Stability against breakup of charges (+4, +3, −3, −3) of masses (3, 3, 1.5, 1) in a plane

Four point charges move in a continuous plane, with H = Σ pᵢ²/2mᵢ + Σᵢ<ⱼ qᵢqⱼ/rᵢⱼ and ħ = 1. Particles 1 to 4 have charges +4, +3, −3, −3 and masses 3, 3, 1.5, 1. E is the bottom of the spectrum, at zero total momentum. Labels such as 13 name groups of particles. Is there a bound state, and by how much?

All bounds are rounded outwards (lower ones down, upper ones up), with T and the required −V rounded up. Percentages come from the printed numbers and, except the first trial function's, are rounded down.

By the HVZ theorem the continuum starts at the lowest breakup into two fragments. A trial energy proves binding only against lower bounds on those. A fragment with no attraction counts as 0, and a pair with attraction −g/r and ν = 1/mᵢ + 1/mⱼ has −2g²/ν. Triples are bounded below by a verified local energy (Barta) or by their pairs. Upper bounds come from Gaussians or from their own breakups. Rounded outwards:
13: g = 12, ν = 1, energy −288
14: g = 12, ν = 4/3, energy −216
23: g = 9, ν = 1, energy −162
24: g = 9, ν = 4/3, energy −121.5
123: [−288.44, −288.00], not shown to be below its pair 13
124: [−216.38, −216.00], not shown to be below its pair 14
134: [−331.08, −329.27], at least 14% below its pair 13
234: [−165.97, −165.11], at least 1.9% below its pair 23

The breakups are:
fragments | their charges | energy
13 + 24 | +1, 0 | −409.5
14 + 23 | +1, 0 | −378
134 + 2 | −2, +3 | [−331.08, −329.27]
123 + 4 | +4, −3 | [−288.44, −288.00]
124 + 3 | +4, −3 | [−216.38, −216.00]
234 + 1 | −3, +4 | [−165.97, −165.11]
12 + 34 | +7, −6 | 0
The lowest is 13 + 24.

A first trial function is exp(−Σ aᵢⱼrᵢⱼ²), with a₁₃ = 230, a₁₄ = 0.86, a₂₃ = 0.86, a₂₄ = 71 and the rest zero. Its kinetic energy is Σaν ≈ (230 × 1 + 0.86 × 4/3 + 0.86 × 1 + 71 × 4/3) ≈ 327. Each ⟨1/r⟩ is √(2π/Ω), where Ω is the pair's resistance in a network of conductances aᵢⱼ: Ω₁₂ = 0.5860, Ω₁₃ = 0.004340, Ω₁₄ = 0.5860, Ω₂₃ = 0.5860, Ω₂₄ = 0.01400, Ω₃₄ = 0.5860. The potential energy is 12 × 3.274 − 12 × 38.05 − 12 × 3.274 − 9 × 3.274 − 9 × 21.18 + 9 × 3.274 ≈ −647. The total, about −320, is 22% short of −409.50.

Sums of such Gaussians, with every aᵢⱼ locally optimized as a random search adds terms, under a growing cap on their widths, give in ball arithmetic the upper bounds U. Margins are relative, and rounded down.
Gaussians | U | margin below −409.50 | seconds
1 | −321 | −21.7% | 0.1
3 | −387 | −5.50% | 0.3
8 | −406 | −0.855% | 0.9
20 | −434.75 | 6.16% | 1.9
60 | −440.45 | 7.55% | 4.7
200 | −441.09 | 7.71% | 16

U first passes −409.50 with 20 Gaussians. The system is bound, by at least 31.5. A separate splitting of H into triples gives E ≥ −525.3, so the binding energy is at most 116.

In the last trial state (⟨1/r⟩ is rounded so as to raise the energy, and ⟨r⟩ is uncertified):
pairs | qᵢqⱼ | ⟨1/r⟩ | ⟨r⟩ | ⟨r⟩ of the pair alone
12 | +12 | 14.921 | 0.0970 | –
13 | −12 | 39.536 | 0.0546 | 0.0417
14 | −12 | 25.900 | 0.0818 | 0.0556
23 | −9 | 23.617 | 0.0860 | 0.0556
24 | −9 | 23.543 | 0.0817 | 0.0741
34 | +9 | 16.494 | 0.0984 | –
Its potential energy is thus V ≤ −882.17, and its kinetic energy is found to be T ≤ 288.04/m₁ + 132.69/m₂ + 253.52/m₃ + 131.85/m₄. For other masses the same state, best dilated, gives E ≤ −V²/(4T). That proves binding if it's below each breakup whose fragments don't have opposite charges, since a 1/r tail binds any that do. For example:
change | T | E ≤ | those breakups ≥ | verdict
m₁ × 0.8 | 465.11 | −418.3 | −387.4 (13 + 24) | bound
m₁ × 1.25 | 421.91 | −461.1 | −430.1 (13 + 24) | bound
m₂ × 0.8 | 452.17 | −430.2 | −402.4 (13 + 24) | bound
m₂ × 1.25 | 432.27 | −450.0 | −415.9 (13 + 24) | bound
m₃ × 0.8 | 483.36 | −402.5 | −368.4 (13 + 24) | bound
m₃ × 1.25 | 407.31 | −477.6 | −453.9 (13 + 24) | bound
m₄ × 0.8 | 474.07 | −410.3 | −390.4 (13 + 24) | bound
m₄ × 1.25 | 414.74 | −469.1 | −431.0 (13 + 24) | bound
At the original masses it's enough that −V ≥ 850.03 > √(4 × 441.11 × 409.50). The repulsions add up to at most 327.5 and can only raise thresholds, so they could all be 9.8% stronger.